Forces and potentials from energy bounds for ¹A′ and ³A′ in Li₂H⁵⁺ (isosceles triangle with apex angle 90°, R = 0.6 bohr)

Two electrons move in the continuum around fixed nuclei: Li(1) and H are each a distance R from Li(2), at an angle of 90°, where R = 0.6. In atomic units Ĥ = h₁ + h₂ + 1/r₁₂, with h = −∇²/2 − 3/r_Li(1) − 3/r_Li(2) − 1/r_H. Energies omit the nuclear repulsion, 3/0.6 + 9/0.6 + 3/0.8485 ≈ 23.536. The point group is Cs, with Li(1) at (0.35, 0, 0), Li(2) at (−0.23, −0.15, 0) and H at (−0.37, 0.44, 0). In each of the sectors ¹A′ (totally symmetric) and ³A′, the levels are E₀ ≤ E₁ ≤ …, with each multiplet counted once. What does an enclosure of E₀ prove about the exact state?

Bounds are rounded outwards (lower ones and ρ down, upper ones up), and the factor 2λ + 2c − s is rounded up. Relative widths come from the printed numbers.

Certified lower bounds on the levels of h include −11.890 (1a′), −7.177 (2a′), −5.419 (3a′) and −4.159 (4a′). Their sums bound the levels of Ĥ, as the repulsion is positive. Bazley's projection, 1/r₁₂ ≥ (Q r₁₂ Q)⁻¹ with Q spanned by the pairs of 23 orbitals, restores part of it:

sector | some low configurations without repulsion | Bazley's E₀ ≥ | Bazley's E₁ ≥
¹A′ | (1a′)² −23.780, 1a′ 2a′ −19.067, 1a′ 3a′ −17.309 | −21.900 | −17.259
³A′ | 1a′ 2a′ −19.067, 1a′ 3a′ −17.309, 1a′ 4a′ −16.049 | −17.846 | −16.229

A normalized ψ of K correlated Gaussians has λ = ⟨Ĥ⟩ and r = (Ĥ − λ)ψ. Even with half its kinetic energy, h is certified to stay above −16.8. So with T the electrons' kinetic energy and any s > 0, Ĥ + c ≥ (T + s)/2 for c = 33.6 + s/2. Given ρ ≤ E₁ and μ ≥ ⟨r|(Ĥ + c)⁻¹|r⟩, the weighted Temple inequality bounds λ − E₀ by ε = μ(ρ + c)/(ρ − λ). Where Bazley's bound on E₀ is closer, ε is the distance to that. The part χ of ψ orthogonal to the exact state lies above ρ and has ⟨χ|Ĥ − E₀|χ⟩ ≤ ε, so ‖χ‖² ≤ b = ε/(ρ − λ) and ⟨χ|T|χ⟩ ≤ τ = 2ε + (2λ + 2c − s)b. By hydrogen's inequality ⟨χ|1/r|χ⟩ ≤ ‖χ‖‖∇χ‖, its 1/r₁₂ is at most √(bτ), and its Σ1/r over both electrons twice that. For an operator A ≥ 0, √⟨A⟩ obeys the triangle inequality, so the exact mean lies between the two values (√⟨ψ|A|ψ⟩ ± √⟨χ|A|χ⟩)², once the larger is divided by 1 − b. Each step is rounded outwards, with μ covering the rounding of λ, and each ± has one more unit in its last digit for the rounding of the root before it.

¹A′ has ρ = −17.259, s = 5 and c = 36.1. Some smaller bases give:

K | λ | μ | ε | b | τ | √(T in ψ) ± √τ | exact T
32 | −21.7701 | 0.00758 | 0.0317 | 0.00703 | 0.230 | 3.289 ± 0.481 | [7.8, 14.4]
64 | −21.77254 | 0.000963 | 0.00402 | 0.000891 | 0.0292 | 3.290 ± 0.172 | [9.7, 12.0]
128 | −21.772859 | 0.000103 | 0.000430 | 9.53×10⁻⁵ | 0.00312 | 3.2898 ± 0.0560 | [10.45, 11.20]

At K = 256 (54 s), λ = −21.7728909 and μ = 1.28×10⁻⁵. Rounding up, ε = 0.0000535, b = 0.0000535/4.5138909 = 1.19×10⁻⁵, τ = 2·0.0000535 + 23.66·1.19×10⁻⁵ = 0.000389 and √(bτ) = 6.81×10⁻⁵.

A | mean in ψ | its root ± √(bound in χ) | exact mean | relative width
T | 10.82298 | 3.2898 ± 0.0199 | [10.69, 10.96] | 2.5%
1/r₁₂ | 1.907209 | 1.38102 ± 0.00827 | [1.884, 1.931] | 2.5%
Σ1/r_Li(1) | 5.04443 | 2.2460 ± 0.0118 | [4.99, 5.10] | 2.2%
Σ1/r_Li(2) | 5.42943 | 2.3301 ± 0.0118 | [5.37, 5.49] | 2.2%
Σ1/r_H | 3.08148 | 1.7554 ± 0.0118 | [3.040, 3.124] | 2.7%

³A′ has ρ = −16.229, s = 5 and c = 36.1. Some smaller bases give:

K | λ | μ | ε | b | τ | √(T in ψ) ± √τ | exact T
32 | −17.813 | 0.0118 | 0.033 | 0.0209 | 0.727 | 3.568 ± 0.854 | [7, 20]
64 | −17.8180 | 0.00170 | 0.0213 | 0.0135 | 0.469 | 3.568 ± 0.686 | [8, 19]
128 | −17.81861 | 0.000216 | 0.00271 | 0.00171 | 0.0595 | 3.568 ± 0.245 | [11.0, 14.6]

At K = 256 (53 s), λ = −17.818682 and μ = 3.38×10⁻⁵. Rounding up, ε = 0.000423, b = 0.000423/1.589682 = 0.000267, τ = 2·0.000423 + 31.57·0.000267 = 0.00928 and √(bτ) = 0.00158.

A | mean in ψ | its root ± √(bound in χ) | exact mean | relative width
T | 12.72816 | 3.5677 ± 0.0965 | [12.0, 13.5] | 12%
1/r₁₂ | 1.21737 | 1.1033 ± 0.0399 | [1.13, 1.31] | 15%
Σ1/r_Li(1) | 4.82237 | 2.1960 ± 0.0564 | [4.57, 5.08] | 11%
Σ1/r_Li(2) | 4.80134 | 2.1912 ± 0.0564 | [4.55, 5.06] | 11%
Σ1/r_H | 2.89310 | 1.7009 ± 0.0564 | [2.70, 3.09] | 13%

The total energy E is E₀ ∈ [λ − ε, λ] plus the centres' own [23.5355, 23.5356]. The virial theorem gives the force on a uniform stretch, −R dE/dR = E + ⟨T⟩:

state | E | E + ⟨T⟩ | dE/dR | the frame tends to
¹A′ | [1.7625, 1.7628] | [12.4525, 12.7228] | [−21.21, −20.75] | expand
³A′ | [5.7163, 5.7170] | [17.7163, 19.2170] | [−32.1, −29.5] | expand

The exact means are ordered (with overlapping ones in braces) as follows.
T: ¹A′ < ³A′
1/r₁₂: ³A′ < ¹A′
Σ1/r_Li(1): {³A′, ¹A′}
Σ1/r_Li(2): ³A′ < ¹A′
Σ1/r_H: {³A′, ¹A′}